An electron in a hard sphere with a cubic field

In atomic units and without spin, H = ½p² − 20(x⁴ + y⁴ + z⁴ − 3x²y² − 3y²z² − 3z²x²) in the continuum ball r < 1, with ψ = 0 at its wall. Enclose E, the lowest level with L_z ≡ 2 mod 4, odd parity in y and even parity in z. Levels are counted within that sector.

Bounds are rounded outwards (lower ones and floors down, upper ones up). Gaps come from the printed numbers.

Split off U = −20(x⁴ + y⁴ + z⁴ − 3x²y² − 3y²z² − 3z²x²), which is at least −20 in the ball. The rest separates, and local energies bound its first levels:
level | orbital (m) | at least | with U = −20
1 | 3d (2) | 16.60 | −3.40
2 | 5g (2) | 33.47 | 13.47
3 | 4d (2) | 41.35 | 21.35
4 | 7i (2) | 55.25 | 35.25

Try f = r²(1 − r)Y(2, 2), where Y(ℓ, m) are normalized spherical harmonics with Condon–Shortley signs, taken real and going as sin mφ.
  (x⁴ + y⁴ + z⁴ − 3x²y² − 3y²z² − 3z²x²)Y(2, 2) = r⁴[−(4/21)Y(2, 2) − (20√3/231)Y(4, 2) + (5√10010/2002)Y(6, 6) + (5√182/462)Y(6, 2)], and ⟨r⁴⟩ = 42/143.
With ⟨½p²⟩ = 18, E ≤ 18 + 160/143 ≤ 19.12, and the variance is 147.5. Temple's bound E ≥ ⟨H⟩ − variance/(ρ − ⟨H⟩) needs a floor ρ under level 2 but above ⟨H⟩, and 13.47 is too low.

To raise it, replace U by sU − 20(1 − s), so that every level rises with s. A floor ρ for one level then stays valid at larger s. There, each negative root of (H − ρ)v = μ(H − ρ)²v in a basis gives a floor ρ + 1/μ for one of the levels below (Lehmann). With 100 polynomials, and each s chosen beforehand from their Ritz values:
s | floor used | new floors, from level 1 | seconds, given the matrices
0.65 | 35.25 for level 4 | 10.11, 27.33, 34.81 | 0.005
0.95 | 34.81 for level 3 | 16.31, 33.69 | 0.004
With ρ = 33.69 as the floor for level 2, the single function f gives E ≥ 19.119 − 147.5/14.57 ≥ 8. Two orthogonal functions, each normalized, do better:
function | row of H | row of H² | coefficient
r²(1 − r)Y(2, 2) | 19.1189, 7.2078 | 513.006, 880.872 | 30
r²(1 − r)(r − 7/10)Y(2, 2) | 7.2078, 49.2789 | 880.872, 4153.427 | −7
That mixture has ⟨H⟩ ≈ 16594.4001/949 ≈ 17.4862, ⟨H²⟩ ≈ 295257.083/949 ≈ 311.124 and variance 5.36, so 17.15 ≤ E ≤ 17.49.

Lehmann's lower bound is Temple's for the best mixture. Here it and Ritz's upper bound use polynomials in r, x, y and z that vanish at the wall, and Δ ≈ 17.4 is the distance to level 2.
degree | functions | Lehmann from 33.69 | Ritz | gap/Δ | seconds, given the matrices
3 | 1 | 8 | 20 | 0.69 | 0.003
4 | 2 | 17.15 | 17.49 | 0.020 | 0.004
5 | 4 | 17.16 | 17.44 | 0.016 | 0.003
6 | 6 | 17.25 | 17.42 | 0.0098 | 0.003
7 | 10 | 17.281 | 17.364 | 0.0048 | 0.003
9 | 20 | 17.3442 | 17.3459 | 9.8e-5 | 0.003
11 | 35 | 17.34520 | 17.34565 | 2.6e-5 | 0.006
13 | 56 | 17.3456070 | 17.3456101 | 1.8e-7 | 0.005
The first floor, 13.47, is below E itself.

The best function has ⟨x⁴ + y⁴ + z⁴ − 3x²y² − 3y²z² − 3z²x²⟩ ≈ −0.0311 (f has −0.0559), and its largest weights are 0.9962 on Y(2, 2), 0.0020 on Y(4, 2), 0.0014 on Y(6, 6), 3.9e-4 on Y(6, 2) and 3.9e-6 on Y(8, 6) (uncertified).

Scaling the applied field:
factor | steps in s | level 2's floor before | after | lower | upper
0.1 | 1 | 31.47 | 33.61 | 16.6928 | 16.6929
0.3 | 1 | 27.47 | 33.88 | 16.8540 | 16.8541
0.7 | 2 | 19.47 | 34.39 | 17.1487 | 17.1488
1 | 2 | 13.47 | 33.69 | 17.3456 | 17.3457
1.3 | 3 | 7.47 | 35.06 | 17.5214 | 17.5216